Error bounds on the dipole moment μ_z of uracil

Uracil, C₄H₄N₂O₂, is the planar ring NH–C(O)–NH–C(O)–CH–CH, numbered 1 to 6 in that order, with O7 on C2 and O8 on C4. The ring atoms lie on a circle in the yz plane, with z pointing from its centre to N1 and numbers increasing from +z towards +y, and outside bonds are radial. It has N1–C2 = 1.39, C2–N3 = 1.39, N3–C4 = 1.40, C4–C5 = 1.47, C5–C6 = 1.36, C6–N1 = 1.37, C2–O7 = 1.22, C4–O8 = 1.22, N–H = 1.01 and C–H = 1.09 Å. Ĥ is the Coulomb Hamiltonian of 10 π electrons (48 more are frozen) in 8 orbitals: π₁² π₂² π₃² π₄² π₅² of Hartree–Fock (RHF) in cc-pVDZ, and the 3 virtual π combinations closest to the STO-3G space. Its rounded integrals define a finite-basis problem, not the continuum one. Energies are in mEh, with totals counted from E(RHF) = −412.495 Eh. The Fock levels are π₁ −660 (25% on C2), π₂ −562 (30% on O8), π₃ −518 (25% on O7), π₄ −424 (44% on N3), π₅ −358 (44% on C5), π₆ 184 (41% on C6), π₇ 247 (48% on C2) and π₈ 386 (28% on C4). Percentages are uncertified weights of orbitals on atoms and, below, of vectors in excitations i → a of the RHF determinant (only the largest are listed).

ψ is the lowest of 1176 ¹A′ states (in Cs), and A is the dipole moment μ_z, Σqz over all charges q, about the centre of nuclear charge (in D). Operators are projected on these states. Atomic orbitals are the valence STO-3G functions, projected on the active orbitals and Löwdin-orthogonalized. Enclose ⟨A⟩ in ψ from the means E, a and standard deviations σ, Δ of Ĥ, A in trial states φ: configuration interaction truncated by excitation rank. A sharp floor under the second level may be used. Bounds are rounded outwards. Widths are taken from the printed bounds; other table entries, intermediate steps and diagnostics use unrounded values.

As an exception, ratios quoted in the text come from the printed numbers. Bounds on sin θ and the margin after ± are rounded up, and the worst-case cos θ down.

The one-electron matrix of A has the rounded eigenvalues −7.39, −6.91, −4.06, −4.02, 2.32, 2.67, 6.15, 11.83, and the frozen electrons add 3.91. Filling the unrounded ones from either end with 5 pairs gives A₋ = −36.2 ≤ A ≤ A₊ = 41.9. Shell by shell, RHF gives 3.912 (frozen electrons) − 2×2.208 (π₁) + 2×3.609 (π₂) − 2×3.716 (π₃) + 2×2.601 (π₄) − 2×0.513 (π₅) ≈ 3.46. The determinant's Δ² = 2×3.77² (π₅ → π₆) + 2×2.70² (π₄ → π₇) + 2×1.21² (π₄ → π₆) + 2×1.03² (π₂ → π₈) + 2×0.706² (π₃ → π₇) + 2×0.614² (π₂ → π₆) + … ≈ 7.23², and its σ² = 249² is 6.2% π₅² → π₆² and 4.0% π₁² → π₇². The second ¹A′ level (78% π₅ → π₆), rounded down, is β = 251. A verified Cholesky factorization of Ĥ − β plus a rank-one term proves that only ψ lies below it (this step needs the whole matrix, and is not timed below).

Write ψ = φ cos θ + χ sin θ, with χ ⊥ φ. Any admixture of levels above β adds to the spread of φ's energy, so (Temple, Eckart) tan θ ≤ σ/(β − E), which for CISD is 73.78/(251 + 62.4): at worst, sin θ = 0.2292 and cos θ = 0.9733. If B ⪰ 0 has mean b in φ, Cauchy–Schwarz gives ⟨B⟩ ≥ ⟨ψ|B|φ⟩²/b ≥ (b cos θ − Δ sin θ)²/b for a positive bracket (Weinhold). Here a = 2.90 and Δ = 6.532. For B = A + 36.2 the bracket is 39.10×0.9733 − 6.532×0.2292 = 36.56, so ⟨A⟩ ≥ −36.2 + 36.56²/39.10 ≈ −2.1. For B = 41.9 − A the bracket is 39.00×0.9733 − 6.532×0.2292 = 36.46, so ⟨A⟩ ≤ 41.9 − 36.46²/39.00 ≈ 7.9. Without Δ, the bound a ± (A₊ − A₋) sin θ = 2.90 ± 17.9 is 3.6 times as wide.

The same steps for each trial state, with the milliseconds taken to find it, give:
φ | dimension | ms | E | σ | a | Δ | sin θ ≤ | lower | upper
RHF | 1 | <0.1 | 0.0 | 249 | 3.46 | 7.23 | 0.704 | −22.8 | 29.1
CISD | 136 | 1 | −62.4 | 73.8 | 2.90 | 6.53 | 0.230 | −2.1 | 7.9
CISDT | 466 | 11 | −63.0 | 69.2 | 2.88 | 6.52 | 0.216 | −1.7 | 7.4
CISDTQ | 901 | 75 | −65.5 | 10.2 | 2.84 | 6.46 | 0.0322 | 2.38 | 3.30
CISDTQ5 | 1126 | 150 | −65.5 | 8.48 | 2.84 | 6.46 | 0.0268 | 2.46 | 3.21

The RHF value, 3.459, is first excluded by CISDTQ, and CISDTQ5 proves that correlation in this space lowers ⟨A⟩ by 0.24 to 1.00 D. ⟨A⟩ is positive, as CISDTQ is the first to prove. The width at CISDTQ5 is 120% of 0.623, the distance from RHF's 3.459 to the uncertified true 2.836.

Diagonalization (uncertified) gives E₀ = −65.57 and ⟨A⟩ = 2.836, and locates the slack. For some of the trial states, the table compares the bound on sin θ that an exact E₀ would allow with the true value, and then shows what the error χ is made of and how much it changes ⟨A⟩:
φ | E − E₀ | Eckart's √((E − E₀)/(β − E₀)) | true sin θ | χ | unsigned cosine of χ and (A − a)φ | linear term, sin 2θ ⟨χ, Aφ⟩ | ⟨A⟩ − a
CISD | 3.1 | 0.10 | 0.046 | 64% quadruples | 0.10 | −0.063 | −0.066
CISDT | 2.6 | 0.090 | 0.040 | 88% quadruples | 0.080 | −0.041 | −0.046
CISDTQ | 0.037 | 0.011 | 0.0037 | 57% 6-fold excitations | 0.017 | −0.00083 | −0.00086
CISDTQ5 | 0.024 | 0.0087 | 0.0029 | 97% 6-fold excitations | 0.015 | −0.00057 | −0.00061

At CISDT, the bound on sin θ is 5.4 times the truth: it allows for an error only 317 above E₀, while the root-mean-square excitation is 1750. For CISDT, (A − a)φ is 91% singles and χ mainly quadruples, and taking the two as parallel overstates the linear term 12-fold.

With CISDTQ5's sin θ ≤ 0.0268, other observables are bounded too:
observable | range | RHF | a | Δ | lower | upper
π population of O8, the number of electrons in its atomic orbital | [0, 2] | 1.465 | 1.395 | 0.558 | 1.364 | 1.426
C2–O8 spin correlation, the scalar product of the π spins on the two atoms | [−0.75, 0.25] | −0.001 | 0.0004 | 0.237 | −0.013 | 0.014